Bounds on the magnetization curve of the mixed-spin (1/2, 1) Heisenberg antiferromagnet on the three-dimensional Lieb lattice

Spins 1/2 (A sites) and 1 (B sites) sit on the infinite three-dimensional Lieb lattice (a simple cubic lattice with an extra site on every bond). Its 3D cell has four sites (A, B1 to B3), and B1(0,1,0) is B1 shifted by (0,1,0) cells. Each cell's six bonds are equivalent, with J = 1: A–B1, A–B1(0,1,0), A–B2, A–B2(0,0,1), A–B3, A–B3(−1,0,0).
H = Σ J Sᵢ·Sⱼ − h Σ Sᶻᵢ counts each bond once, with ħ = 1. Bound the ground-state energy per site e at every h ≥ 0, and the field h* at which all spins become polarized.

Decimal bounds and ranges are rounded outwards (lower ends down, upper ends up). Gaps come from the rounded bounds.

Let c be the mean of ⟨S·S⟩ over the bonds, and m that of ⟨Sᶻ⟩, which by site letter is m = (1/4)m(A) + (3/4)m(B). Then e = (3/2)c − hm. A piece with total spin T has Tᶻ ≤ T, so any rising line under its levels, plotted against T, is an operator inequality in Tᶻ. Averaged over the piece's symmetry copies, it holds for these means in any state. S₁, S₂, … are a piece's spins as listed, and a sum of spins shares its letter with its quantum number.

The bond A–B1 has levels −1, 1/2 at T = 1/2, 3/2, so c ≥ max[−1, (3/2)m(A) + (3/2)m(B) − 7/4].
(a) On the six-arm star {A, B1, B2, B3, B1(0,1,0), B2(0,0,1), B3(−1,0,0)}, K = S₂+…+S₇ and T = S₁+K give S₁·K = (1/2)T(T+1) − (1/2)K(K+1) − 3/8. Its lowest level for each T is −1, −3/2, −2, −5/2, −3, −7/2, 3 at T = 1/2, 3/2, 5/2, 7/2, 9/2, 11/2, 13/2, and Tᶻ averages to m(A) + 6m(B). So
  6c ≥ max[−7/2, (13/2)m(A) + 39m(B) − 157/4].

Minimizing e under these, with c ≤ 1/2, |m(A)| ≤ 1/2 and |m(B)| ≤ 1, gives a broken line:
h | optimal c | optimal m(A), m(B) | e ≥
0 to 39/5 | −7/12 | −1/6, 17/18 | −7/8 − (2/3)h
above 39/5 | 1/2 | 1/2, 1 | 3/4 − (7/8)h
As e is concave in h, and its slope is at least −7/8, only the corners need proof, each by a positive combination of the inequalities:
  h = 0: e = (3/2)c ≥ −7/8
  h = 39/5: e = (39/100)(2c − 3m(A) − 3m(B)) + (3/50)(12c − 13m(A) − 78m(B)) ≥ −273/200 − 471/100 = −243/40

Trial states give upper bounds. In the cone state the spins have azimuth 0° at A, 180° at B1, 180° at B2, 180° at B3 in every cell, and one polar angle θ. So e ≤ −(3/4) sin²θ + (3/4) cos²θ − (7/8)h cos θ, which is least at cos θ = (7/24)h, up to 1.
State 1 has A down and the rest up: c = −1/2 and m = 5/8, so e ≤ −3/4 − (5/8)h.
State 2 has all spins up: c = 1/2 and m = 7/8, so e ≤ 3/4 − (7/8)h.

The pieces are added one at a time below. Gaps are relative to 0.750, the size of the trial energy at h = 0. The last column is what the inequalities allow once e is at most the trial energy, before that is rounded.
h | e ≥ from bonds | with (a) | e ≤ | gap | m over its saturated value
0 | −1.500 | −0.875 | −0.750 (state 1) | 17% | ≤ 0.79
2 | −2.750 | −2.209 | −2.000 (state 1) | 28% | 0.64 to 0.81
4 | −4.000 | −3.542 | −3.250 (state 1) | 39% | 0.67 to 0.85
6 | −5.250 | −4.875 | −4.500 (state 2) | 50% | 0.69 to 1.00

Above h = 39/5 the lower bound equals the polarized state's energy, so h* ≤ 39/5. The cone is lower than that state up to h = 24/7. Small tilts εu, with u = 6, −1, −1, −1 on A, B1, B2, B3, do better. As Σ(uᵢ − uⱼ)² is 294, they change a cell's energy by ε²/2 times hΣSᵢuᵢ² − ΣJSᵢSⱼ(uᵢ − uⱼ)² = 21h − 147, which is negative for h < 7. So 7.000 ≤ h* ≤ 7.800.